Quantum free energy of a well with threefold symmetry at T = 1

With ħ and Boltzmann's constant 1, H = (p_x² + p_y²)/2 + V on the whole plane, and V = (1/2)x² + (1/2)y² + (1/4)(x² − y² + 2x)² + (1/4)(2xy − 2y)² + (1/8)(x² + y²)². Bound F = −T ln Z, where Z = tr e^(−H/T).

Bounds are rounded outwards (lower ones down, upper ones up), and the gaps between them come from the printed numbers, unless stated otherwise.

Expanded, V = (3/8)x⁴ + (3/4)x²y² + (3/8)y⁴ + x³ − 3xy² + (3/2)x² + (3/2)y².

Take a Gaussian state centred at 0 with covariances [2/7, 0; 0, 2/7] in position and [4/3, 0; 0, 4/3] in momentum. By Wick, ⟨x⁴⟩ = 12/49, ⟨x²y²⟩ = 4/49, ⟨y⁴⟩ = 12/49, ⟨x³⟩ = 0, ⟨xy²⟩ = 0, ⟨x²⟩ = 2/7 and ⟨y²⟩ = 2/7, so ⟨H⟩ = 4/3 + 9/98 + 3/49 + 9/98 + 3/7 + 3/7 = 358/147. The covariances' product has eigenvalues (n + ½)² = 8/21, 8/21, and those Bose occupations give the entropy S = Σ[(n + 1)ln(n + 1) − n ln n] ≈ 0.7502. Any state has ⟨H⟩ − TS ≥ F (Gibbs–Bogoliubov), so F ≤ 1.6852.

Oscillator states |n,m⟩ of frequencies 9/4 and 9/4 have ⟨H⟩ = (1/9)n² + (4/27)nm + (1/9)m² + (427/216)n + (427/216)m + 419/216, whose lowest values are 1.940, 4.028, 4.028, 6.264, 6.338, 6.338. By Peierls's inequality their Boltzmann factors sum to at most Z, so all those with n, m ≤ 17 together give F ≤ 1.6850.

From below, V = (7/8)x² + (7/8)y² − 9/32 + P with P = (1/4)(x² − y² + 2x)² + (1/4)(2xy − 2y)² + (1/8)(x² + y² − 3/2)² ≥ 0. Dropping P lowers every level, and leaves a harmonic well with floor −9/32 and ω² = 7/4, 7/4. The floor plus Σ T ln(2 sinh(ω/2T)), about −0.2813 + 0.3517 + 0.3517, gives F ≥ 0.4221.

Golden–Thompson, tr e^(A+B) ≤ tr e^A e^B, puts F above its classical value: Z ≤ (T/2π) ∫e^(−V/T). The first factor is 0.159155, and interval arithmetic puts the integral at most 1.9822, so F ≥ 1.1536.

Jensen's inequality for paths about their centroid (Feynman–Hibbs) smears V with variance 1/(12T) = 1/12 into (3/8)x⁴ + (3/4)x²y² + (3/8)y⁴ + x³ − 3xy² + (7/4)x² + (7/4)y² + 13/48. The same formula then bounds Z from below, with an integral of at least 1.299758, so F ≤ 1.5757.

Another split, picked for its gap in a larger basis, is V = (11/4)x² + (11/4)y² − 81/8 + P with P = (1/4)(x² − y² + 2x)² + (1/4)(2xy − 2y)² + (1/8)(x² + y² − 9)². Now keep P, and let Π project on the harmonic well's states of few quanta. The levels of ΠHΠ bound F from above. Replacing P by the smaller PΠ(ΠPΠ)⁻¹ΠP (Bazley–Fox) bounds it from below, and changes only finitely many harmonic levels, so the rest sum exactly. Gaps are relative to the estimated mean energy above V's minimum, Δ ≈ 2.53.
quanta | states | F ≥ | F ≤ | gap/Δ | time
1 | 3 | −4.338 | 1.727 | 240% | <0.01 s
2 | 6 | −2.330 | 1.658 | 158% | <0.01 s
4 | 15 | 0.945 | 1.569 | 25% | <0.01 s
6 | 28 | 1.528 | 1.552 | 0.95% | 0.01 s
8 | 45 | 1.5470 | 1.5485 | 0.059% | 0.02 s
12 | 91 | 1.547877 | 1.547898 | 0.00083% | 0.04 s
16 | 153 | 1.5478852 | 1.5478858 | 2.4×10⁻⁵% | 0.08 s
With 28 states the first levels lie in [1.8803, 1.8806], [3.70, 3.73], [3.70, 3.73], [5.39, 5.42], [5.86, 5.94], [5.86, 5.94]. With the first split, 45 states would leave an unrounded gap of 0.48% of Δ. That split's harmonic bound beats the first row's lower bound.

These are the bounds on F over a range of temperatures, with each simple method's parameters chosen anew.
T | harmonic: F ≥ | classical: F ≥ | 153 states | Gaussian: F ≤ | Peierls: F ≤ | Hibbs: F ≤
2 | −1.804 | −0.244 | [0.012, 0.013] | 0.347 | 0.349 | 0.019
1 | 0.422 | 1.153 | [1.547, 1.548] | 1.686 | 1.685 | 1.576
1/2 | 1.009 | 1.243 | [1.854, 1.855] | 1.923 | 1.924 | 1.978
1/4 | 1.097 | 0.964 | [1.880, 1.881] | 1.935 | 1.936 | 2.431